Quantum Max Cut on a graph with 6 vertices and 7 edges, with weights

On 6 qubits, hᵢⱼ = (1 − SWAPᵢⱼ)/2 projects on a singlet. Bound the top eigenvalue λ of Σ w hᵢⱼ over the 7 edges:
w = 3 on 1–2, 2–3, 2–4, 2–6
w = 2 on 4–5, 5–6
w = 1 on 2–5

Bounds are rounded outwards (lower ones down, upper ones up). Percentages come from the printed bounds, and the share of λ that the matching achieves is rounded down.

Any state's score bounds λ from below. A maximum cut, {1,3,4,6} | {2,5}, misses 2–5, and scores 16/2 as a product state. Singlets on the matching 2–6, 4–5 leave 1/4 on the other edges, and score 5 + 12/4 = 8.

From above, a star of d edges has Σh ≤ (d+1)/2, so the positive parts of 2⟨h⟩ − 1 form a fractional matching. Its dual, yᵢ + yⱼ ≥ w with y = 3 on {2} and 2 on {5} (0 elsewhere), gives λ ≤ (17 + 5)/2 = 11.

Squares of Hermitian operators are nonnegative, and expand by h² = h and {hᵢⱼ, hᵢₖ} = (hᵢⱼ + hᵢₖ − hⱼₖ)/2.
  (5 − 2(h₁₂ + h₂₃ + h₂₄ + h₂₆))² = 25 − 10(h₁₂ + h₂₃ + h₂₄ + h₂₆) − 2(h₁₃ + h₁₄ + h₁₆ + h₃₄ + h₃₆ + h₄₆), weight 27
  (9 − 4(h₁₂ + h₂₃) − 3(h₂₄ + h₂₆))² = 81 − 36(h₁₂ + h₂₃) − 28.5(h₂₄ + h₂₆) − 8h₁₃ − 6(h₁₄ + h₁₆ + h₃₄ + h₃₆) − 4.5h₄₆, weight 8
  (3 − h₂₅ − 2(h₄₅ + h₅₆))² = 9 − 3h₂₅ − 5(h₄₅ + h₅₆) − (h₂₄ + h₂₆) − 2h₄₆, weight 48
  (6 − h₂₅ − 4(h₄₅ + h₅₆))² = 36 − 7h₂₅ − 22(h₄₅ + h₅₆) − 2(h₂₄ + h₂₆) − 8h₄₆, weight 6
The weighted sum is ≥ 0, with constant 27×25 + 8×81 + 48×9 + 6×36 = 1971. Dropping non-edges, each coefficient of −h should reach 186w:
  1–2, 2–3: 27×10 + 8×36 = 558
  2–4, 2–6: 27×10 + 8×28.5 + 48×1 + 6×2 = 558
  2–5: 48×3 + 6×7 = 186
  4–5, 5–6: 48×5 + 6×22 = 372
So λ ≤ 1971/186 < 10.5968.

Diagonalization certifies 10.35395 ≤ λ ≤ 10.35396. Measured from the lower end, the stars are 6.2% off and these squares 2.3%. At level k of a hierarchy, a semidefinite program finds the best sum of squares of degree-k polynomials in Paulis or swaps:
  Pauli level 1 (8 moments): λ ≤ 15.5001, 50% off
  swap level 1 (25 moments): λ ≤ 10.3632, 0.089% off
  Pauli level 2 (25 moments): λ ≤ 10.3551, 0.011% off
  swap level 2 (31 moments, 0.1 s): λ ≤ 10.35396, <0.001% off

Uncertified ⟨h⟩ at swap level 1 (in brackets, the top eigenstate), for one edge of each symmetry class: 0.64 (0.64) on 1–2, 0.59 (0.59) on 2–4, 0.04 (0.05) on 2–5, 0.74 (0.74) on 4–5.

Total spin 3 scores 0. For each lower total spin S, the top eigenvalue, and its bound from swap level 1 with ⟨hS²⟩ = S(S+1)⟨h⟩ imposed:
  S = 2, irrep [5,1], dimension 6 − 1 = 5: x/2 ≈ 8.009, where x³ − 26x² + 179x − 306 = 0; bound 8.009
  S = 1, irrep [4,2], dimension 15 − 6 = 9: x/2 ≈ 10.354, where x⁴ − 50x³ + 875x² − 6306x + 15480 = 0; bound 10.355
  S = 0, irrep [3,3], dimension 20 − 15 = 5: 9; bound 9.001
Only S = 1 has a bound reaching λ.

By the printed squares alone, the matching achieves 8/10.5968 ≥ 75.4% of λ.